Staging in an intercalation compound, with V₃, V₄, V₅ and μ

Each gallery of an infinite layered host is empty or full, n = 0 or 1, and full galleries must be at least 3 apart. The energy is the sum over i of w = V₃nᵢ₋₃nᵢ + V₄nᵢ₋₄nᵢ + V₅nᵢ₋₅nᵢ − μnᵢ. Bound the least energy per gallery, E₀, over all sequences, for (V₃, V₄, V₅, μ) = (−4, 1, −3, 7), (2, 1, 2, 1) and (3, −1, −2, 3).

A sequence is a walk v → v′ on 9 states, the last five symbols, and w(x) is the cost of appending x, with × if that is forbidden. For any function u, u(v′) − u(v) telescopes, so E₀ ≥ min [w + u(v′) − u(v)] over all steps. Any cycle's mean cost is an upper bound, and the best u reaches the minimum mean cycle.

For (−4, 1, −3, 7), no step is cheaper than appending 1 to 00100, so E₀ ≥ −4 − 7 = −11.

v | w(0) | w(1)
00000 | 0 | −7
00001 | 0 | ×
00010 | 0 | ×
00100 | 0 | −11
01000 | 0 | −6
01001 | 0 | ×
10000 | 0 | −10
10001 | 0 | ×
10010 | 0 | ×

Write the state as abdeg. A linear program finds the best polynomial u of each degree.
Degree 1, 5 coefficients: u = (11e + 22g)/3 gives E₀ ≥ −11/3. Then no excess Δ = w + u(v′) − u(v) + 11/3 is negative:

v | u | Δ(0) | Δ(1)
00000 | 0 | 11/3 | 4
00001 | 22/3 | 0 | ×
00010 | 11/3 | 0 | ×
00100 | 0 | 11/3 | 0
01000 | 0 | 11/3 | 5
01001 | 22/3 | 0 | ×
10000 | 0 | 11/3 | 1
10001 | 22/3 | 0 | ×
10010 | 11/3 | 0 | ×

Δ vanishes along 01001 → 10010 → 00100 → 01001, which repeats (001), which is stage 3, so E₀ = (V₃ − μ)/3 = −11/3. No other cycle ties. A cheapest fault, …(001) 00001001 (001)…, pays 11/3 on 00100 → 01000, 11/3 on 01000 → 10000 and 1 on 10000 → 00001, or 25/3 in all. Now vary μ alone. As E₀ is concave, certificates at the crossings and limits (not shown) prove the whole table.

a ground state | E₀ | range
(0) | 0 | μ ≤ −4
(001) | (−4 − μ)/3 | μ ≥ −4

For (2, 1, 2, 1), no step is cheaper than appending 1 to 00000, so E₀ ≥ −1.

v | w(0) | w(1)
00000 | 0 | −1
00001 | 0 | ×
00010 | 0 | ×
00100 | 0 | 1
01000 | 0 | 0
01001 | 0 | ×
10000 | 0 | 1
10001 | 0 | ×
10010 | 0 | ×

Karp's algorithm finds the cycle (000001), which gives E₀ ≤ −1/6. Gaps are relative to the full range of the energy per gallery, from the minimum to the maximum mean cycle, 1/2.
Degree 1, 5 coefficients: u = (d + 2e + 3g)/4 gives E₀ ≥ −1/4, a gap of 17%.
Degree 2, 8 coefficients: u = (a + 2b + 3d + 4e + 5g − 10ae − 5ag − 11bg)/6 gives E₀ ≥ −1/6. Then no excess Δ = w + u(v′) − u(v) + 1/6 is negative:

v | u | Δ(0) | Δ(1)
00000 | 0 | 1/6 | 0
00001 | 5/6 | 0 | ×
00010 | 2/3 | 0 | ×
00100 | 1/2 | 0 | 0
01000 | 1/3 | 0 | 0
01001 | −2/3 | 0 | ×
10000 | 1/6 | 0 | 11/6
10001 | 1/6 | 2/3 | ×
10010 | −5/6 | 3/2 | ×

Δ vanishes along 00001 → 00010 → 00100 → 01000 → 10000 → 00000 → 00001, which repeats (000001), which is stage 6, so E₀ = −μ/6 = −1/6. No other cycle ties. A cheapest fault, …(000001) 0000001 (000001)…, pays 1/6 on 00000 → 00000. Now vary μ alone.

a ground state | E₀ | range
(0) | 0 | μ ≤ 0
(000001) | −μ/6 | 0 ≤ μ ≤ 3
(0001) | (1 − μ)/4 | 3 ≤ μ ≤ 5
(001) | (2 − μ)/3 | μ ≥ 5

For (3, −1, −2, 3), no step is cheaper than appending 1 to 10000, so E₀ ≥ −2 − 3 = −5.

v | w(0) | w(1)
00000 | 0 | −3
00001 | 0 | ×
00010 | 0 | ×
00100 | 0 | 0
01000 | 0 | −4
01001 | 0 | ×
10000 | 0 | −5
10001 | 0 | ×
10010 | 0 | ×

Karp's algorithm finds the cycle (0001), which gives E₀ ≤ −1. Gaps are relative to the full range, 1.
Degree 1, 5 coefficients: u = (5d + 10e + 15g)/4 gives E₀ ≥ −5/4, a gap of 25%.
Degree 2, 8 coefficients: u = e + 2g + ae + 2ag − 2a − b gives E₀ ≥ −1. Then no excess Δ = w + u(v′) − u(v) + 1 is negative:

v | u | Δ(0) | Δ(1)
00000 | 0 | 1 | 0
00001 | 2 | 0 | ×
00010 | 1 | 0 | ×
00100 | 0 | 0 | 2
01000 | −1 | 0 | 0
01001 | 1 | 0 | ×
10000 | −2 | 3 | 0
10001 | 2 | 0 | ×
10010 | 0 | 1 | ×

Δ vanishes along 10001 → 00010 → 00100 → 01000 → 10001, which repeats (0001), which is stage 4, so E₀ = (V₄ − μ)/4 = −1. Other cycles, such as (00001), have no excess either. In all, 7 steps on 6 states lie on such cycles. The largest eigenvalue of their adjacency matrix is the root 1.1673 of x⁵ − x − 1, whose logarithm, 0.155, is the residual entropy per gallery. Now vary μ alone.

a ground state | E₀ | range
(0) | 0 | μ ≤ −2
(00001) | (−2 − μ)/5 | −2 ≤ μ ≤ 3
(0001) | (−1 − μ)/4 | 3 ≤ μ ≤ 15
(001) | (3 − μ)/3 | μ ≥ 15